Enclosing the natural occupation numbers of 1H-1,2,4-triazole

1H-1,2,4-Triazole, C₂H₃N₃, is the planar ring NH–N–CH–N–CH, numbered 1 to 5 in that order. The ring atoms lie on a circle in the yz plane, with z pointing from its centre to N1 and numbers increasing from +z towards +y, and outside bonds are radial. It has N1–N2 = 1.33, N2–C3 = 1.32, C3–N4 = 1.36, N4–C5 = 1.31, C5–N1 = 1.37, N–H = 1.01 and C–H = 1.09 Å. Ĥ is the Coulomb Hamiltonian of 6 π electrons (30 more are frozen) in 5 orbitals: π₁² π₂² π₃² of Hartree–Fock (RHF) in cc-pVDZ, and the 2 virtual π combinations closest to the STO-3G space. Its rounded integrals define a finite-basis problem, not the continuum one. Energies are in mEh, with totals counted from E(RHF) = −240.814 Eh. The Fock levels are π₁ −632 (39% on N1), π₂ −413 (46% on N4), π₃ −366 (37% on N2), π₄ 245 (34% on C5) and π₅ 326 (37% on C3). Percentages are uncertified weights of orbitals on atoms and, below, of vectors in excitations i → a of the RHF determinant (only the largest are listed).

ψ is the lowest of 50 ¹A′ states (in Cs), and n₁ ≥ … ≥ n₅ are the eigenvalues of its spin-summed one-electron density matrix. Given sharp floors L under its energy and β under the next level, bound them from the energies E and occupations of trial states φ: the normalized Møller–Plesset wavefunctions through a given order. Bounds are rounded outwards. Widths are taken from the printed bounds; other table entries, intermediate steps and diagnostics use unrounded values.

As an exception, sums of occupations come from their rounded bounds. The margin (±) from Weyl's inequality is rounded up.

The second ¹A′ level (42% π₂ → π₄), rounded down, is β = 270. A verified Cholesky factorization of Ĥ − β plus a rank-one term proves that only ψ lies below it (this step needs the whole matrix, and is not timed below). A converged Temple bound gives L ≈ −54.0382. By Eckart, the angle between φ and ψ has sin²θ ≤ (E − L)/(β − L). Half of any orbital's occupation is a probability, sin²α, and no measurement separates two states by more than their angle, so α moves by at most θ. By min–max this holds for each n_k.

Order 2 lies 2.0260 above L, so θ ≤ arcsin √(2.0260/324.038) ≈ 0.07916. Its n₄ = 0.0496 has α = 0.1582, so ψ's lies between 2 sin²(0.1582 − θ) and 2 sin²(0.1582 + θ), in [0.012, 0.111]. Its n₃ = 1.9537 has α = 1.4180, so ψ's lies between 2 sin²(1.4180 − θ) and 2 sin²(1.4180 + θ), in [1.894, 1.990]. Weyl's inequality with the trace distance gives only n₄ = 0.0496 ± 0.159, which does not even prove it positive. The last column divides by the uncertified true n₄ = 0.0720.
φ | dimension | ms to find φ | E − L | θ ≤ | true θ (uncertified) | n₃ of φ | of ψ | n₄ of φ | of ψ | width/n₄
RHF | 1 | <0.1 | 54.0 | 0.421 | 0.25 | 2 | [1.666, 2] | 0 | [0, 0.334] | 4.6
order 1 | 28 | 0.3 | 9.48 | 0.172 | 0.11 | 1.9759 | [1.845, 2] | 0.0267 | [0, 0.161] | 2.2
order 2 | 50 | 0.4 | 2.03 | 0.0792 | 0.053 | 1.9537 | [1.894, 1.990] | 0.0496 | [0.012, 0.111] | 1.4
order 3 | 50 | 0.4 | 0.461 | 0.0378 | 0.025 | 1.9417 | [1.913, 1.965] | 0.0618 | [0.038, 0.091] | 0.74
order 4 | 50 | 0.5 | 0.109 | 0.0184 | 0.013 | 1.9359 | [1.922, 1.949] | 0.0676 | [0.054, 0.082] | 0.39
order 6 | 50 | 0.6 | 0.00614 | 0.00436 | 0.0030 | 1.9322 | [1.9289, 1.9354] | 0.0713 | [0.0680, 0.0746] | 0.092
order 8 | 50 | 0.7 | 0.000307 | 0.000974 | 0.00067 | 1.9315 | [1.9307, 1.9322] | 0.0719 | [0.0711, 0.0727] | 0.022

With order 8's θ ≤ 0.000974:
occupation | φ's natural orbital | in φ | α | in ψ
n₁ | 74% π₁ | 1.98686 | 1.48965 | [1.98654, 1.98718]
n₂ | 75% π₂ | 1.95665 | 1.42304 | [1.9560, 1.9573]
n₃ | 97% π₃ | 1.93148 | 1.38462 | [1.9307, 1.9322]
n₄ | 95% π₄ | 0.07192 | 0.19079 | [0.0711, 0.0727]
n₅ | 95% π₅ | 0.05309 | 0.16366 | [0.0524, 0.0538]

The weak occupations, from n₄ on, add up to [0.1235, 0.1265], while 6 less the others gives [0.1233, 0.1268]. Between 0.02 and 1.98, a common rule for choosing active orbitals, lie n₂ to n₅, and provably no others. Lowering L by 0.1 would widen n₄ to [0.059, 0.086], by 1 to [0.036, 0.119] and by 10 to [0.0005, 0.2545].